Ranking 4 shapes of H₆⁵⁺

Shape I: Sites 1–6 are fixed at (0,0,1), (0,2,1), (1,1,0), (1,1,2), (2,0,1) and (2,2,3), in units of 1.6/√3.
Shape II: Sites 1–6 are fixed at (0,1,1), (1,0,2), (2,1,1), (2,3,1), (3,0,0) and (3,2,2), in units of 1.6/√3.
Shape III: Sites 1–6 are fixed at (0,1,1), (1,0,2), (1,2,0), (2,1,1), (2,3,1) and (3,2,2), in units of 1.6/√3.
Shape IV: Sites 1–6 are fixed at (0,1,0), (1,0,1), (2,1,0), (3,2,1), (4,1,2) and (5,2,1), in units of 1.6/√3.
Each site holds a proton. An electron in ℝ³ has H = −½Δ − Σ Zᵢ/rᵢ in atomic units, Zᵢ being the 6 charges and rᵢ its distances to them. How do I, II, III and IV rank by the ground energy E, and by E + U with the nuclear repulsion U?

Bounds are rounded outwards (lower ones down, upper ones up). Differences and the percentage come from the printed bounds.

First, each one's point group, its repulsion, and the upper bound from an atomic orbital exp(−Zᵢrᵢ) on the best site:
I (Cs): U = 7/1.6 + 3/√(10.24/3) + 3/√(20.48/3) + 1/√(28.16/3) + 1/3.2 is in [7.7858, 7.7859]. Site 4 feels the potential 4/1.6 + 1/1.85 ≈ 3.04, and gives E ≤ −3.23.
II (Cs): U = 5/1.6 + 2/√(10.24/3) + 4/√(20.48/3) + 4/√(28.16/3) is in [7.0440, 7.0441]. Site 3 feels the potential 3/1.6 + 2/1.85 ≈ 2.96, and gives E ≤ −3.18.
III (Cs): U = 7/1.6 + 2/√(10.24/3) + 4/√(20.48/3) + 2/√(28.16/3) is in [7.6412, 7.6413]. Site 4 feels the potential 3/1.6 + 2/1.85 ≈ 2.96, and gives E ≤ −3.18.
IV (C₂): U = 5/1.6 + 2/√(10.24/3) + 2/√(20.48/3) + 3/√(28.16/3) + 2/√(51.2/3) + 1/4.8 is in [6.6446, 6.6447]. Site 3 feels the potential 2/1.6 + 1/1.85 + 1/2.61 + 1/3.06 ≈ 2.50, and gives E ≤ −2.81.

By Lieb's monotonicity theorem, E can't fall if none of the 15 distances shrinks.
E(III) ≤ E(II): sending III's sites 1–6 to II's 1, 2, 5, 3, 4, 6 stretches R₁₃ from 1.6 to 3.06 and R₃₅ from 1.6 to 3.06.

Write E = −k²/2. Relative to −½Δ + k²/2, each k/rᵢ has the eigenvalue 1/n on the nth shell of Sturmians (hydrogen orbitals with exponent k) about its site. Raising these to 1/(N+1) past shell N can only strengthen the attraction, and dropping them only weaken it, so finite matrices enclose E (Birman–Schwinger). The table has these enclosures, and how many of the 6 pairs they order.
N | I | II | III | IV | by E | by E+U | time
2 | [−4.16, −2.56] | [−3.99, −2.23] | [−4.09, −2.43] | [−3.94, −2.05] | 0 | 0 | 40 ms
4 | [−3.74, −3.58] | [−3.45, −3.28] | [−3.63, −3.47] | [−3.24, −2.90] | 5 | 4 | 70 ms
6 | [−3.716, −3.688] | [−3.425, −3.396] | [−3.599, −3.571] | [−3.179, −3.116] | 6 | 5 | 0.1 s
8 | [−3.710, −3.698] | [−3.419, −3.406] | [−3.593, −3.580] | [−3.169, −3.148] | 6 | 6 | 0.7 s
10 | [−3.7081, −3.7018] | [−3.4168, −3.4098] | [−3.5905, −3.5839] | [−3.1657, −3.1558] | 6 | 6 | 3.1 s

With the best bounds above, the differences in E are III − I in [0.111, 0.125], II − III in [0.167, 0.181] and IV − II in [0.244, 0.261]. So I < III < II < IV. The widest enclosure is 1.8% of the least difference between I and IV, 0.5361. The differences in E + U are II − IV in [0.138, 0.156], III − II in [0.416, 0.431] and I − III in [0.020, 0.034]. So IV < II < III < I.